A two-dimensional donor with Rashba coupling

In effective atomic units, H = ½p² + ½(σ_xp_y − σ_yp_x) − 1/r, with Pauli matrices σ. Enclose E, the lowest level with J_z = L_z + σ_z/2 = 3/2, in the 2D continuum.

Bounds are rounded outwards (lower ones down, upper ones up), and each ε up to which W ≥ 0 is proved is rounded down. Gaps and percentages come from the printed numbers.

Without the attraction, H₀ has the lowest band ½p² − √((½p_y)² + (½p_x)²). Its minimum is at |p| = 0.5, where the energy is E₀ = −0.5²/2 = −0.125.

Absorbing the coupling into a matrix gauge field costs at most (0.25 + 0.25)/2, so the diamagnetic inequality gives E ≥ −2 − 0.25 = −2.25. Giving 0.285p² to the attraction puts its lowest level in this sector, n = 3/2, at −(2/9)/0.57. Then the band of H₀ − 0.285p² starts at −0.5²/0.86 = −25/86. Together, E ≥ −0.6806. From above, the trial function r e^(−λr) with n, m, spin = 3/2, 1, ↑ has ⟨H⟩ = 0.5λ² − (2/3)λ, and λ = 0.67 gives E ≤ −0.2222.

To prove E ≥ ε, show that H − ε has no negative eigenvalue. For a share t of the kinetic energy, write H − ε = [t(p² + λ²)/2 − 1/r] + W. The bracket is diagonal in the Sturmians, which are Coulomb functions with the common exponent λ and ⟨1/r⟩ = 1. Its entries are tλn − 1, with n = radial nodes + |m| + ½, so only the first few are negative. If W ≥ 0, then W ≥ WP(PWP)⁻¹PW for any projector P (Aronszajn), and with P on a few Sturmians that leaves a finite matrix. For one function φ, with w = ⟨s, Wφ⟩ on each Sturmian s, the determinant changes sign, so that one negative eigenvalue is lifted, if ⟨φ, Wφ⟩ + Σw²/(tλn − 1) < 0. Sturmians left out of a table have w = 0.

Take t = 0.54, λ = 1 and ε = −0.542. Then the band of H₀ − 0.27p² starts at −0.5²/0.92 = −25/92. That is at least ε + tλ²/2 = −0.272, so W ≥ 0. For the single Sturmian φ with n, m, spin = 3/2, 1, ↑,
  Wφ = [0.69/r + 0.042 + ½(σ_xp_y − σ_yp_x)]φ.
The table has each operator's element between s and φ at λ = 1. By scaling, w is their sum with the weights 0.042 and 0.5, plus 0.69 for s = φ.
s (n, m, spin) | overlap | σ_xp_y − σ_yp_x | w | tλn − 1 | w²/(tλn − 1)
3/2, 1, ↑ | 3/2 | 0 | 0.7530 | −0.19 | −2.984
5/2, 1, ↑ | −√3/2 | 0 | −0.03637 | 0.35 | 0.0038
5/2, 2, ↓ | 0 | √3 | 0.8660 | 0.35 | 2.143
The last column and ⟨φ, Wφ⟩ = 0.7530 add up to −0.084 < 0. That lifts the bracket's only negative entry, so E ≥ −0.542.

A mixture φ = Σ c·s does better, at t = 0.5, λ = 1 and ε = −0.511. Then the band of H₀ − 0.25p² starts at −0.5²/1 = −0.25. That covers ε + tλ²/2 = −0.261. With ⟨X⟩ for ⟨s, Xφ⟩ at λ = 1,
  w = ⟨s, Wφ⟩ = 0.5·n·c + 0.011⟨1⟩ + 0.5⟨σ_xp_y − σ_yp_x⟩.
s (n, m, spin) | c | ⟨1⟩ | ⟨σ_xp_y − σ_yp_x⟩ | w | tλn − 1 | w²/(tλn − 1)
3/2, 1, ↑ | 20 | 30.0000 | −19.0526 | 5.8037 | −0.25 | −134.73
5/2, 1, ↑ | 0 | −15.906 | 0 | −0.17497 | 0.25 | 0.122
5/2, 2, ↓ | −11 | −27.500 | 35.348 | 3.6215 | 0.25 | 52.461
7/2, 1, ↑ | −1 | −3.5000 | 7.7782 | 2.1006 | 0.75 | 5.8834
7/2, 2, ↓ | 0 | 12.298 | 0 | 0.13528 | 0.75 | 0.0244
9/2, 1, ↑ | 0 | 1.9365 | 0 | 0.021302 | 1.25 | 3.63e-4
9/2, 2, ↓ | 0 | 0 | −2.7386 | −1.3693 | 1.25 | 1.5000
Here Σ cw = 74.14 and the last column sums to −74.74. Their total is negative, so E ≥ −0.511.

Now P takes all Sturmians with n ≤ N. The upper bound is Rayleigh–Ritz's in the same shells, with its own λ, and both are checked in interval arithmetic.
N | functions | λ | t | lower | upper | gap/binding | seconds, given λ
3/2 | 1 | 1 | 0.54 | −0.542 | −0.22 | 0.84 | 0.008
5/2 | 3 | 1 | 0.513 | −0.5144 | −0.5000 | 0.037 | 0.009
7/2 | 5 | 1 | 0.509 | −0.50983 | −0.5074 | 0.0063 | 0.009
11/2 | 9 | 1 | 0.509 | −0.5092619 | −0.509233 | 7.5e-5 | 0.009
15/2 | 13 | 1 | 0.509 | −0.50925598 | −0.50925573 | 6.5e-7 | 0.009
The binding energy obeys 0.38425573 ≤ E₀ − E ≤ 0.38425598, and relative gaps use its lower end. The earlier lower bounds fall short of the best upper one by 453% (diamagnetic inequality), 45% (shared kinetic energy), 8.5% (one-function projection) and 0.45% (mixture).

Perturbation theory from −2/9 adds −0.5 (|m| = 2) at second order. Its total, −0.722, is below the best lower bound by 55% of the binding energy.

At N = 11/2 and λ = 1, a small t leaves more Sturmians with tλn < 1, and a large t makes W ≥ 0 fail sooner:
t | 1/(tλ) | W ≥ 0 is proved up to ε = | lower
0.05 | 20.0 | −0.1566 | none found
0.1 | 10.0 | −0.1889 | none found
0.3 | 3.33 | −0.3286 | −0.509322
0.509 | 1.96 | −0.5091 | −0.5092619
0.75 | 1.33 | −0.8750 | −0.876

The best Ritz function's moments (uncertified), with the first trial's in brackets, are ⟨1/r⟩ ≈ 0.567 (0.447), ⟨r⟩ ≈ 2.26 (2.99), ⟨σ_xp_y − σ_yp_x⟩ ≈ −0.902 (0) and ⟨σ_z⟩ ≈ 0.268 (1.00). The weights of abs(m) = 1 and 2 are 0.6341 and 0.3659.

Other levels, bounded the same way:
sector | level | lower | upper | level − E ≥ | ≤
J_z = 1/2 | 1 | −2.23991 | −2.23990 | −1.73066 | −1.73064
J_z = 5/2 | 1 | −0.33548 | −0.33547 | 0.17377 | 0.17379

The sector's lowest level of H + g(σ_xp_y − σ_yp_x) is concave in g, and its slope is the mean ⟨σ_xp_y − σ_yp_x⟩. So the chords between lower bounds at ±g and E ≤ −0.50925573 enclose that mean.
g | lower at g | lower at −g | mean ≥ | ≤
0.1 | −0.60441083 | −0.42406291 | −0.952 | −0.851
0.01 | −0.51832923 | −0.50028212 | −0.9074 | −0.8973
0.002 | −0.51106271 | −0.50745327 | −0.9035 | −0.9012